A one-dimensional complex A₃B with contact forces

The real line holds three bosons A of mass 5 and charge −1 and one particle B of mass 9 and charge 6. H = Σpᵢ²/2mᵢ + Σgᵢⱼδ(xᵢ − xⱼ) over six pairs (ħ = 1), with the charges' products g(AA) = 1 and g(AB) = −6. Is A₃B stable, and where is the bottom E of its spectrum?

Decimal bounds, including those on the margin of stability, are rounded outwards (lower ones down, upper ones up). Percentages come from the printed bounds.

A pair of reduced mass μ has the cusp exp(−κ|x|), with κ = −μg: κ(AA) = −1 × 5/2 = −5/2 and κ(AB) = 6 × 45/14 = 135/7. So AB is bound at −½ × 135/7 × 6 = −405/7.

Hall–Post: the internal kinetic energy is the sum of the pairs' relative ones with weights (mᵢ + mⱼ)/24, and each weight divides that pair's energy. Dropping the AA repulsion leaves E ≥ −3 × (405/7)/(7/12) = −14580/49 ≥ −297.5511.

Barta: E is at least the least Hψ/ψ of any positive ψ. The product ψ of the six cusps cancels every δ, and decays in each gap at the rate a = Σκ of the pairs spanning it. With vᵢ = −∂ᵢ ln ψ/mᵢ, the two orderings up to reflection have
ordering | a | v | Hψ/ψ = −Σ½mv² | probability
AAAB | 100/7, 235/7, 405/7 | −20/7, −27/7, −34/7, 45/7 | −1000/49 − 3645/98 − 2890/49 − 18225/98 = −14825/49 | 20/101
AABA | 100/7, 235/7, 100/7 | −20/7, −27/7, 15/7, 20/7 | −1000/49 − 3645/98 − 2025/98 − 1000/49 = −4835/49 | 81/101
The least value, in AAAB, proves E ≥ −14825/49 ≥ −302.5511. The probabilities go as 1/Πa, and averaging gives E ≤ −98305/707 ≤ −139.0452.

The v need not be a gradient. Squaring ∂ᵢ + mᵢvᵢ proves E ≥ −max Σ½mv² whenever the separation speeds of two neighbours, before and after their exchange, add up to at least −2g: −2 for AA and 12 for AB. The optimum rounds to this, with v reversed and negated in mirror images.
ordering | v | Σ½mv²
AAAB | −1.76, −2.76, −3.76, 4.6 | 157.352
AABA | −3.47, −4.47, 1.53, 5.17 | 157.4108
In AABA, for instance, AA has 2 × (−1) = −2, AB has 6 + 6 = 12 with ABAA and BA has 3.64 + 8.36 = 12 with AAAB. Hence E ≥ −157.4108.

For an upper bound, let the rate in a gap depend freely on the two groups that it separates: a = 18.6 for A–A₂B, 50.5 for B–A₃ and 36 for A₂–AB.
ordering | probability | v | Σ½mv² | contacts Σga
AAAB | 0.2692 | −3.72, −3.48, −2.9, 101/18 | 227.6 | 18.6 + 36 − 303 = −248.4
AABA | 0.7308 | −3.72, −3.48, 29/15, 3.72 | 116.3 | 18.6 − 216 − 111.6 = −309
The unrounded entries give E ≤ −146.4436, and sums of 3, 8 and 24 such functions, with identical particles told apart and then symmetrized, give −148.9329, −149.8139 and −150.0179 (1.2 s).

Against E ≤ −150.0179, relative gaps are 98% for Hall–Post, 102% for Barta and 4.9% for the unrounded v, whose bound is −157.3882 (7 ms). Dropping the AA repulsion lowers that to −184.110. Uncertified, the optimum's multipliers (and the trial state) give probability 0.616 (0.691) to AABA and 0.384 (0.309) to AAAB, while ⟨δ⟩ is 7.58 (8.93) for AA and 18.75 (18.14) for AB.

The same bound on the fragments gives thresholds of at least −110.6375 for A + A₂B, −405/7 for A₂ + AB and 0 for B + A₃. So A₃B is stable, by at least 39.3804, or about 26% of |E|.